Temple and Schur bounds for Ni₃Cr as a three-armed star

Site 1 is Cr³⁺ (s = 3/2); sites 2, 3, 4 are Ni²⁺ (s = 1). H = Σ J Sᵢ·Sⱼ over 3 bonds (model values, cm⁻¹):
J = 22 on 1–3
J = 20 on 1–4
J = 18 on 1–2
Bound E(S), the lowest energy of total spin S, and find the ground state's spin.

Bounds are rounded outwards (lower ones down, upper ones up), and the terms of Schur's sum are rounded up. Errors and differences come from the printed numbers.

With S(…) summing spins, H is H₀ = 20 S₁·S(2,3,4) plus V = −2 S₁·S₂ + 2 S₁·S₃. If S(2,4) and S(2,3,4) have spins a and b, H₀ has Kambe's levels ε = −10 b(b+1) + 10 S(S+1) − 37.5. Piece by piece,
  −2 S₁·S₂ ≥ −2×(3/2)×1 = −3
  2 S₁·S₃ ≥ −2×1×(3/2 + 1) = −5
So V ≥ −3 − 5 = −8.

By Weyl, a sector's nth level is at least its nth ε − 8; ρ is this bound for n = 2. Its first Kambe state has ⟨H⟩ = η ≥ E, where each bond of V adds J × projection factors × the dot product of the groups it joins. V's squared elements w to other states follow from 6j symbols, and only nonzero ones are listed. Temple gives E ≥ η − Σw/(ρ − η) if η < ρ. The Schur complement gives E ≥ L if L < ρ and Σ w/(ε − 8 − L) ≤ η − L.

S = 3/2, 7 multiplets: (a, b) = (2, 3) at ε = −120, (1, 2) at −60, (2, 2) at −60, (0, 1) at −20, …
  η = −120 − 2×(1/3)×(−6) + 2×(1/3)×(−6) = −120, and ρ = −68.
  To (1, 2) at −60: w = 2²×21/40 = 2.1
  To (2, 2) at −60: w = (−2 − 2×2)²×7/40 = 6.3
  Temple: E ≥ −120 − 8.4/52 ≥ −120.162.
  Schur: L = −120.162 works, as 2.1/52.162 + 6.3/52.162 ≤ 0.04026 + 0.120778 = 0.161038 ≤ 0.162.

S = 1/2, 5 multiplets: (a, b) = (1, 2) at ε = −90, (2, 2) at −90, (0, 1) at −50, (1, 1) at −50, …
  η = −90 − 2×(1/4)×(−9/2) + 2×(1/2)×(−9/2) = −92.25. The lowest ε is degenerate, so Weyl's E ≥ −98 stands.

Diagonalization certifies −120.140295 ≤ E(3/2) ≤ −120.140294. Errors from that upper end, relative to η − E ≈ −120 + 120.140294 = 0.140294, with Schur and Ritz keeping the lowest Kambe states exactly:
  Weyl: ≥ −128 (5602%)
  Temple: ≥ −120.162 (15%)
  1 state: ≥ −120.162 (15%), ≤ −120 (100%)
  3 states: ≥ −120.140337 (0.031%), ≤ −120.13979 (0.36%)
  6 states: ≥ −120.140295 (<0.01%), ≤ −120.140293 (<0.01%)
Second-order perturbation theory, −120 − 2.1/60 − 6.3/60 ≈ −120.14000, is too high by 0.21% of η − E.

For other spins Weyl gives E(5/2) ≥ −78 from (2, 3), E(7/2) ≥ −8 from (2, 3), E(9/2) ≥ 82 from (2, 3). So S = 3/2 is lowest, by between −98 + 120.140294 = 22.140294 and −92.25 + 120.140295 = 27.890295 cm⁻¹.